The order of the levels of the Hellmann pseudopotential

In the continuum in three dimensions, H = −½∇² + V(r) in atomic units, with V(r) = −1/r + 0.5e^(−0.1r)/r. A level's label starts with its number of radial nodes plus ℓ + 1. In what order do the lowest levels come, and how short a proof does each step have?

Bounds are rounded outwards (lower ones down, upper ones up), and each staircase's heights away from the curve that it bounds, sometimes with an extra margin. Gaps between levels come from the printed numbers.

At a fixed energy ε, w = √r times the radial function obeys w″ = Qw in the variable ln r, with Q = (ℓ + ½)² + 2r²(V − ε). By Sturm's theorem its zeros count the sector's levels below ε, and raising Q can only remove zeros. So a staircase above Q can prove that one level is below ε, and a staircase below Q that the next is above. The table lists consecutive levels from a validated integration, with the running number of states, not counting spin. It then gives the gap to the next level, between the middles of their intervals and relative to the lower one's binding energy, a separating ε, and the fewest steps found for the two staircases, with at most 60 each and round radii.

level | E between | states | gap | ε | steps
1s | −0.1685 and −0.1684 | 1 | 62% | −0.1 | 5 + 2
2p | −0.06466 and −0.06465 | 4 | 3.8% | – | none found
2s | −0.06219 and −0.06218 | 5 | 38% | −0.046 | 8 + 3
3d | −0.03853 and −0.03852 | 10 | 6.0% | −0.0374 | 25 + 41
3p | −0.03622 and −0.03621 | 13 | 4.0% | – | none found
3s | −0.03477 and −0.03476 | 14 | 26% | −0.029 | 15 + 3
4f | −0.02587 and −0.02586 | 21 | 5.9% | −0.0254 | 34 + 26
4d | −0.02435 and −0.02434 | 26 | 5.5% | – | none found
4p | −0.02302 and −0.02301 | 29 | – | – | –

Three of these pairs of staircases are written out below. On a step of height ±k², let a be k times its length in ln r. Then y = w′/w becomes k(y + k tanh a)/(k + y tanh a) for +k², and k(y − k tan a)/(k + y tan a) for −k². A finite first step starts w at y = k, and the last step adds a zero if it's entered with y < −k. A wall is an infinitely high step, which starts w at zero or ends the count. Each row gives the radius where a step ends, its height (proved in interval arithmetic), a, the new y and the zeros so far. The proof itself uses unrounded a and y.

For 1s < −0.1, Q = 0.25 − 2r + 0.2r² + r e^(−0.1r), and a staircase above Q must give at least one zero:
r | height | a | y | zeros
0.75 | 0.26 | – | 0.5099 | 0
1.65 | −0.44 | 0.5230 | 0.08832 | 0
6.2 | −1.1 | 1.388 | −3.843 | 0
12 | 8.67 | 1.944 | 4.021 | 1
∞ | wall | – | – | 1

For 2p > −0.1, Q = 2.25 − 2r + 0.2r² + r e^(−0.1r), and a staircase below Q must give no zeros:
r | height | a | y | zeros
34 | 0.131 | – | 0.3619 | 0
∞ | 166.584 | – | k ≈ 12.91 | 0

For 2s < −0.046, Q = 0.25 − 2r + 0.092r² + r e^(−0.1r), and a staircase above Q must give at least two zeros:
r | height | a | y | zeros
0.59 | 0.26 | – | 0.5099 | 0
1.25 | −0.34 | 0.4378 | 0.1682 | 0
2.15 | −1 | 0.5423 | −0.3945 | 0
6.9 | −1.89 | 1.603 | 4.267 | 1
15 | −5.7 | 1.854 | −2.425 | 1
19 | −1.69 | 0.3073 | −6.957 | 1
29.5 | 22.86 | 2.104 | 5.616 | 2
∞ | wall | – | – | 2

For 3d > −0.046, Q = 6.25 − 2r + 0.092r² + r e^(−0.1r), and a staircase below Q must give no zeros:
r | height | a | y | zeros
5.7 | 1.062 | – | 1.031 | 0
20 | −0.957 | 1.228 | −0.4328 | 0
∞ | 5.756 | – | k ≈ 2.399 | 0

For 3s < −0.029, Q = 0.25 − 2r + 0.058r² + r e^(−0.1r), and a staircase above Q must give at least three zeros:
r | height | a | y | zeros
0.35 | 0.3 | – | 0.5477 | 0
0.74 | −0.1 | 0.2368 | 0.3325 | 0
1.2 | −0.5 | 0.3418 | 0.06929 | 0
1.75 | −1 | 0.3773 | −0.3183 | 0
2.3 | −1.6 | 0.3457 | −0.8509 | 0
5.5 | −2.2 | 1.293 | 5.978 | 1
7.2 | −5.8 | 0.6486 | 1.441 | 1
8.8 | −7.6 | 0.5532 | −0.1976 | 1
13 | −9.2 | 1.184 | −9.086 | 1
23.5 | −12.4 | 2.085 | −0.5117 | 2
27 | −9.6 | 0.4302 | −2.092 | 2
31 | −4.6 | 0.2963 | −3.911 | 2
37 | 6.6 | 0.4545 | −8.003 | 2
52 | 53.4 | 2.487 | 9.931 | 3
∞ | wall | – | – | 3

For 4f > −0.029, Q = 12.25 − 2r + 0.058r² + r e^(−0.1r), and a staircase below Q must give no zeros:
r | height | a | y | zeros
10.5 | 1.31 | – | 1.145 | 0
29.5 | −2 | 1.461 | −1.400 | 0
∞ | 5.26 | – | k ≈ 2.293 | 0